Choosing operators to bound an observable: the out-of-plane π electrons of the cation O=N[CH+]O with its N–C bond stretched to 3.10 Å

The cation CH₂NO₂⁺ (SMILES O=N[CH+]O, with its heavy atoms numbered from the left), with its N–C bond stretched from 1.24 to 3.10 Å. Bond lengths in Å: O1–N 1.15. We keep 6 electrons in 4 delocalized RHF/6-31G orbitals, named by their main parts, and freeze the other 24. Filled in the mean field: 1 = p(O1) + p(N), 2 = p(C) + p(O4), 3 = p(O1) − p(N) − p(C) + p(O4). Empty: 4 = p(O1) − p(N) + p(C).

Let a_p and b_p remove an up and a down electron from orbital p, and E_pq = a_p†a_q + b_p†b_q. Then H = Σ h_pq E_pq + ½ Σ (pq|rs) (E_pq E_rs − δ_qr E_ps) is defined by these rounded integrals, with h_pq = h_qp and (pq|rs) = (qp|rs) = (rs|pq). Any others are set to zero. That can drop small repulsion integrals, apart from their mean field, which we add to h. With that and the rounding, this H is only a model of the active space. Energies are in millihartree.
h11 = −2267, h22 = −2372, h33 = −1877, h44 = −1902, h13 = −17, h14 = −11, h23 = −63, h24 = 30, h34 = 9
(11|11) = 620, (11|22) = 114, (11|33) = 247, (11|44) = 457, (22|22) = 671, (22|33) = 352, (22|44) = 216, (33|33) = 364, (33|44) = 312, (44|44) = 437
(13|13) = 49, (14|14) = 137, (23|23) = 78, (24|24) = 30, (34|34) = 161
(11|12) = −8, (11|13) = 52, (11|14) = 65, (11|23) = −13, (11|34) = 190, (22|12) = 6, (22|13) = −11, (22|14) = −10, (22|23) = 115, (22|24) = −63, (22|34) = −143, (33|12) = 2, (33|13) = −12, (33|14) = −14, (33|23) = −27, (33|24) = 20, (33|34) = −69, (44|12) = −3, (44|13) = −12, (44|14) = −32, (44|23) = −22, (44|24) = 10, (44|34) = 98
(12|13) = −2, (12|14) = −3, (12|34) = −5, (13|14) = 82, (13|23) = 2, (13|24) = −3, (13|34) = 6, (14|24) = −2, (14|34) = −7, (23|24) = −48, (23|34) = 10, (24|34) = −13

E₀ is the lowest energy of this finite-basis H for 6 electrons with total spin 0. ⟨H⟩ is linear in the moments γ_pq = ⟨E_pq⟩ and Γ(pq|rs) = ⟨E_pq E_rs⟩ − δ_qr γ_ps, the spin-free one- and two-electron reduced density matrices (RDMs). As H is real, we can take the state to be real, with γ_pq = γ_qp and Γ(pq|rs) = Γ(rs|pq) = Γ(qp|sr). Minimizing ⟨H⟩ over all values of the moments that meet a chosen set of necessary conditions is a semidefinite program, and gives a lower bound (the variational 2-RDM method, or bootstrap).

Our operators are the excitations E_pq, the triplet excitations M_pq = √6 b_p†a_q, the singlet pairs S_pq = b_q a_p + b_p a_q, the triplet pairs T_pq = √6 a_q a_p, the hole pairs S† and T†, and c_p = √2 a_p and c†. The square roots only clear fractions. Averaging a state over all directions of its spin leaves γ and Γ unchanged, so we always do so, for trial states too. Then γ and Γ determine the averages of our operators' products. Normal ordering gives
⟨M_pq†M_rs⟩ = 3δ_pr γ_qs − Γ(qp|rs) − 2Γ(qs|rp)
⟨S_pq†S_rs⟩ = Γ(pr|qs) + Γ(ps|qr)
For holes, add 2δ_pq w_rs + 2δ_rs w_pq − δ_ps w_rq − δ_rq w_ps to each Γ(pq|rs), where w = δ − γ.

The N-representability conditions that we impose are:
- Sum rules, two for the number of electrons and one for the total spin: Σ γ_pp = 6, Σ_r Γ(pq|rr) = 5γ_pq and Σ_r Γ(pr|rq) = −γ_pq.
- Box bounds: 0 ≤ γ_pp ≤ 2, 0 ≤ Γ(pp|qq) ≤ 4, and any other γ is within ±1 and Γ within ±2.
- ⟨A†A⟩ ≥ 0 for each single operator A above.
- The square O†O has ⟨O†O⟩ ≥ 0 for every real combination O of the operators in a chosen basis, so that their moment matrix ⟨A†B⟩ is positive semidefinite. It has a block for each type of operator, and the constant 1 counts as type E. Complete blocks give the P (S, T), Q (S†, T†) and G (E, M) conditions. With only two holes, Q alone would already be exact.

This H is small enough to diagonalize, so we do that first. To make a trial state, we take the main kets of the exact lowest state, and optimize and round their amplitudes. This trial state, which we don't normalize, gives an upper bound. In its kets, pq creates the singlet pair a_p†b_q† + a_q†b_p†, and pp creates a_p†b_p†.
ψ = 100|11 22 33⟩ − 79|11 22 44⟩ + 40|11 22 34⟩ − 4|13 22 44⟩ − 4|22 33 44⟩ − 3|11 23 44⟩ − 3|11 24 33⟩
Its energy is U ≈ −8912.519, and its correlation energy, counted from its first ket, is 134. The orbitals hold 2.00, 2.00, 1.19 and 0.81 electrons. By the gap we mean U minus the lower bound, and by a gain or loss a rise or fall of the lower bound. We also solve with complete blocks beforehand, and use that bound and E₀ to judge our progress and decide when to stop.

We want to bound X = 0.5Γ(44|44) in the lowest state with this number and spin. It is the probability that orbital 4 holds two electrons, and is 0.3230 in ψ. That lowest state has ⟨H⟩ ≤ U, so we add that to the conditions, and find the least and the greatest X that they allow. We start from 6 operators, and add 15 by a greedy search for the energy's bound. That gives this basis:
Complete blocks: T
Block M: M22, M23, M24, M32
Block S†: all but S24†
Block T†: T13†, T14†

We first find the interval that complete blocks allow, so that we can stop if ours gets nearly as narrow. At each step we look for single operators or groups of up to three that would rule out the solution at either end, and shortlist them by cheap estimates that use ψ. We try each candidate by solving for both ends again, and keep the one that narrows the interval most per operator. Those that we show or work through are picked afterwards: the winner, the best for each end and for the energy, and a sample that favours the better ones. We give each with the lowest eigenvalue that its block would have at each end's solution, and with what it would gain for the energy's own lower bound. The ends are rounded outwards, and their rises and falls follow from the rounded ends. Choices are made before rounding, and ties or very near ties are broken arbitrarily. Gains, losses and computed bounds follow from the rounded gaps, so a very small gain or loss shows as zero. Moments, matrix entries, weights and other diagnostics are each rounded from unrounded values, so they can disagree in the last digits, or show as zero when small. Numbers are computed in floating point unless they are called proved. Proved bounds are also rounded outwards, and the proof rounds U up. By the minimizer we mean the optimal moments, taken near their analytic centre if they aren't unique.

Step 1. Now 0.013 ≤ X ≤ 0.852, and the gap is 105.7. We try 21 candidates, and show 8.
The solution with the greatest X has Γ(12|14) = 2 (0.00 in ψ; coefficient −6 in ⟨H⟩). For A = S11† and B = S24†,
⟨A†A⟩ = 4 − 4γ11 + 2Γ(11|11) = 0.00
⟨A†B⟩ = 2Γ(12|14) = 4, ⟨B†B⟩ = 2 − γ22 − γ44 + Γ(22|44) + Γ(24|42) = 0
So O = A − B has ⟨O†O⟩ = −8.0, against 0.01 in ψ.
add | eigenvalue at the least X | at the greatest | rise of the least X | fall of the greatest | gain for the energy
E32, E43 | −1.2 | −1.5 | 0.028 | 0.074 | 19.7
M11 | −0.23 | −0.86 | 0.002 | 0.017 | 8.5
M13 | −2.5 | −2.1 | 0.003 | 0.027 | 5.2
M21 | −1.1 | −2.6 | 0.007 | 0.059 | 13.2
M34 | −6.0 | −5.0 | 0.041 | 0.123 | 39.5
M41 | −3.8 | −4.9 | 0.014 | 0.058 | 12.5
S13, S24 | −3.1 | −1.4 | 0.012 | 0.013 | 6.6
S24† | −7.1 | −6.9 | 0.119 | 0.307 | 80.3
We keep S24†.

Step 2. Now 0.132 ≤ X ≤ 0.545, and the gap is 25.41. We try 20 candidates, and show 7.
The solution with the greatest X has Γ(12|34) = 1.29 (0.00 in ψ; coefficient −10 in ⟨H⟩), Γ(11|44) = 2.50 (1.62 in ψ), γ33 = 0.76, γ44 = 1.25, Γ(14|32) = −1.28, Γ(14|41) = −1.25, Γ(22|33) = 1.51 and Γ(23|32) = −0.75. For O = M14 + M23,
⟨O†O⟩ = [3γ44 − 2Γ(11|44) − Γ(14|41)] + [3γ33 − 2Γ(22|33) − Γ(23|32)] − 2[2Γ(12|34) + Γ(14|32)] = 0.00 + 0.01 − 2.60 = −2.59, against 0.01 in ψ.
add | at the least | at the greatest | rise | fall | energy
E21, E34, E43 | −1.3 | −1.7 | 0.061 | 0.083 | 15.80
M13 | −1.0 | −1.4 | 0.021 | 0.033 | 6.94
M14 | −1.1 | −1.4 | 0.076 | 0.093 | 17.59
M43 | −0.0049 | −0.0066 | 0.001 | 0.001 | 0.18
M44 | −0.039 | −0.10 | 0.006 | 0.012 | 2.69
T12† | −0.33 | −0.57 | 0.016 | 0.018 | 4.36
T23† | −2.1 | −2.9 | 0.016 | 0.024 | 5.20
We keep M14.

Step 3. Now 0.208 ≤ X ≤ 0.452, and the gap is 7.82. We try 19 candidates, and show 6.
The solution with the greatest X has Γ(12|43) = 1.49 (0.00 in ψ; coefficient −10 in ⟨H⟩). For A = M13 and B = M24,
⟨A†A⟩ = 3γ33 − 2Γ(11|33) − Γ(13|31) = 0.00
⟨A†B⟩ = −2Γ(12|43) − Γ(13|42) = −1.49, ⟨B†B⟩ = 3γ44 − 2Γ(22|44) − Γ(24|42) = 0.01
So O = A + B has ⟨O†O⟩ = −3.0, against 0.01 in ψ.
add | at the least | at the greatest | rise | fall | energy
E13, E24 | −1.3 | −1.5 | 0.031 | 0.042 | 4.12
E21, E43 | −0.69 | −1.0 | 0.029 | 0.040 | 3.94
M13 | −1.2 | −1.5 | 0.048 | 0.069 | 5.85
M41 | −0.0074 | −0.0056 | 0.001 | 0.002 | 0.22
T12† | −0.34 | −0.32 | 0.004 | 0.005 | 0.46
T23† | −2.5 | −3.0 | 0.031 | 0.042 | 4.14
We keep M13.

Step 4. Now 0.2562 ≤ X ≤ 0.3821, and the gap is 1.972. We try 20 candidates, and show 6.
The solution with the least X has Γ(12|41) = −0.175 (0.02 in ψ; coefficient −6 in ⟨H⟩), γ44 = 0.65 (0.81 in ψ), γ11 = 1.99, Γ(11|11) = 1.99, Γ(11|24) = 0.19, Γ(22|44) = 1.30 and Γ(24|42) = −0.65. For O = M11 − M24,
⟨O†O⟩ = [3γ11 − 3Γ(11|11)] + [3γ44 − 2Γ(22|44) − Γ(24|42)] + 2[Γ(11|24) + 2Γ(12|41)] = 0.00 + 0.00 − 0.32 = −0.32, against 0.008 in ψ.
add | at the least | at the greatest | rise | fall | energy
E11, E23, E43 | −0.010 | −0.011 | 0.0093 | 0.0101 | 0.505
E21, E31 | −0.0083 | −0.029 | 0.0015 | 0.0094 | 0.287
M11 | −0.17 | −0.15 | 0.0316 | 0.0293 | 1.432
M12 | −0.16 | −0.15 | 0.0301 | 0.0283 | 1.388
M21 | −0.0046 | −0.0010 | 0.0008 | 0.0003 | 0.024
T12† | −0.34 | −0.30 | 0.0315 | 0.0294 | 1.431
We keep M11, which flips the spin in p(O1) + p(N).

Step 5. Now 0.2878 ≤ X ≤ 0.3528, and the gap is 0.540. We try 19 candidates, and show 6.
The solution with the least X has Γ(22|33) = 2.55 (2.39 in ψ) and Γ(22|34) = 0.24 (0.17 in ψ; coefficient −286 in ⟨H⟩). For A = M23, B = M24 and C = M41,
⟨A†A⟩ = 3γ33 − 2Γ(22|33) − Γ(23|32) = 0.0022
⟨A†B⟩ = 3γ34 − 2Γ(22|34) − Γ(23|42) = −0.0025, ⟨B†B⟩ = 3γ44 − 2Γ(22|44) − Γ(24|42) = 0.004
⟨A†C⟩ = −2Γ(13|24) − Γ(14|23) = −0.108, ⟨B†C⟩ = −3Γ(14|24) = −0.02, ⟨C†C⟩ = 3γ11 − 2Γ(11|44) − Γ(14|41) = 3.81
So O = A + 0.5B + 0.03C has ⟨O†O⟩ = −0.0030, against 0.0039 in ψ.
add | at the least | at the greatest | rise | fall | energy
E14, E32 | −0.014 | −0.0050 | 0.0073 | 0.0034 | 0.166
M21 | −0.0050 | −0.0031 | 0.0039 | 0.0023 | 0.098
M41 | −0.0058 | −0.0024 | 0.0104 | 0.0066 | 0.246
M42 | −0.0017 | −0.0017 | 0.0050 | 0.0042 | 0.146
T12†, T34† | −0.23 | −0.17 | 0.0208 | 0.0170 | 0.447
T24† | −0.0032 | −0.0022 | 0.0016 | 0.0006 | 0.036
We keep T12† and T34†.

We have added 6 operators. We stop here, because little is left to gain in this way. A greedy search for the energy's bound, in which we allow larger groups, would have added M11, M13, M14, M41, M43 and S24† instead.
basis | least X | greatest X | energy's gap
chosen for X | 0.3086 | 0.3358 | 0.093
chosen for the energy | 0.3033 | 0.3417 | 0.186
complete | 0.3087 | 0.3358 | 0.093

For a proof, we bound H + fX from below with our basis, where 1/|f| is about the multiplier of the energy condition at each end. The certificates, rounded to rational numbers and verified in exact arithmetic, prove that in every state with this number and spin:
⟨H⟩ + 14X ≥ −8908.1977, so ⟨H⟩ ≤ −8912.5193 gives X ≥ 0.3086.
⟨H⟩ − 14X ≥ −8917.2200, so ⟨H⟩ ≤ −8912.5193 gives X ≤ 0.3358.
So we have proved 0.3086 ≤ X ≤ 0.3358 in the lowest state of this H with this number and spin. The exact state from our earlier diagonalization has X ≈ 0.3222.